An electron in a layer with a magnetic field and a Robin wall: Temple and Lehmann bounds

In effective atomic units, H = −½ d²/dz² + 0.03125(z − 2)² acts in the 1D continuum region 0 < z < 4, with ∂ψ/∂z = −0.25ψ at z = 0 and ψ = 0 at z = 4. A magnetic field B = 0.25 lies in the plane of the walls, and the momentum along them centres its parabola at z = 2. Enclose E, the lowest level.

Bounds, including intermediate ones, are rounded outwards (lower ones down, upper ones up). Gaps and percentages come from the printed numbers.

If E < ρ ≤ E₂, the second level, then (H − E)(H − ρ) ≥ 0. That gives Temple's E ≥ ⟨H⟩ − variance/(ρ − ⟨H⟩) whenever ⟨H⟩ < ρ. Since 0.125 − 0.125z + 0.03125z² ≥ 0, and the second level without it is at least 0.6309, E₂ ≥ 0.6309. Rounding down, take ρ = 0.63.

Put z = 4x and write ψ = f(x). On 0 < x < 1,
  Hf = [−f″ + (4 − 16x + 16x²)f]/32.
The measure is dx, and f needs f′(0) = −f(0) and f(1) = 0. The first three basis functions are
  f₁ = 1 − x,  Hf₁ = 1/8 − (5/8)x + x² − ½x³
  f₂ = x² − x³,  Hf₂ = −1/16 + (3/16)x + (1/8)x² − (5/8)x³ + x⁴ − ½x⁵
  f₃ = x³ − x⁴,  Hf₃ = −(3/16)x + (3/8)x² + (1/8)x³ − (5/8)x⁴ + x⁵ − ½x⁶
i, j | ⟨fᵢ, fⱼ⟩ | ⟨fᵢ, Hfⱼ⟩ | ⟨Hfᵢ, Hfⱼ⟩
1, 1 | 1/3 | 1/60 | 3/2240
1, 2 | 1/30 | 1/1680 | −1/2016
2, 2 | 1/105 | 11/2520 | 3737/887040
1, 3 | 1/60 | 1/3360 | 1/80640
2, 3 | 1/168 | 11/3360 | 7471/1774080
3, 3 | 1/252 | 31/11088 | 57557/11531520

Alone, f₁ has ⟨H⟩ = 1/20 ≈ 0.05000 and variance 0.001518. Subtracting 0.001518/0.58 ≈ 0.00262 gives E ≥ 0.04738.
The 2×2 secular equation 17472ε² − 13328ε + 613 = 0 has roots 0.049162 and 0.71366 (rounded up), so E ≤ 0.049162. Lehmann's vector, which maximizes the Temple bound, is near
  f = 8f₁ − f₂ = 8 − 8x − x² + x³,
  Hf = 17/16 − (83/16)x + (63/8)x² − (27/8)x³ − x⁴ + ½x⁵,
with ⟨H⟩ = 535/10488 ≈ 0.05101 and variance 0.002101. Subtracting 0.002101/0.5790 ≈ 0.00363 gives E ≥ 0.04738.
The 3×3 secular equation 162624ε³ − 469616ε² + 259970ε − 11525 = 0 has roots 0.048512, 0.67501 and 2.1643 (rounded up), so E ≤ 0.048512. Lehmann's vector is near
  f = 3f₁ + 4f₂ − 3f₃ = 3 − 3x + 4x² − 7x³ + 3x⁴,
  Hf = 1/8 − (9/16)x + (19/8)x² − (35/8)x³ + (47/8)x⁴ − 5x⁵ + (3/2)x⁶,
with ⟨H⟩ = 4861/98274 ≈ 0.04946 and variance 7.082e-4. Subtracting 7.082e-4/0.5805 ≈ 0.00122 gives E ≥ 0.04824.

More polynomials close the gap, which is given relative to Δ = E₂ − E ≈ 0.621:
functions | Ritz upper | Temple with Ritz's vector | Lehmann lower | gap/Δ | seconds
1 | 0.0501 | 0.0473 | 0.0473 | 0.0045 | 0.001
2 | 0.0492 | 0.0465 | 0.0474 | 0.0029 | 0.002
3 | 0.04852 | 0.04791 | 0.04824 | 4.5e-4 | 0.005
4 | 0.0484650 | 0.0484623 | 0.0484635 | 2.4e-6 | 0.005
6 | 0.048464839 | 0.048464746 | 0.048464780 | 9.5e-8 | 0.008

The lower bound that each floor gives, with three functions (the last is min Hψ/ψ for a polynomial with one node):
floor | ρ | Lehmann
potential's minimum | 0.6309 | 0.048245
local energy | 0.669 | 0.048387
At ρ = 0.63, raising the lower bound from 0.04824 to 0.048464780 closes 80% of the 3-function gap.

The lowest level of H + gz is concave in g, with slope ⟨z⟩. Local-energy bounds put it above 0.0495341 at g = 0.001, above 0.0473935 at g = −0.001 and below 0.0484649 at g = 0. The two chords give 1.0692 ≤ ⟨z⟩ ≤ 1.0714.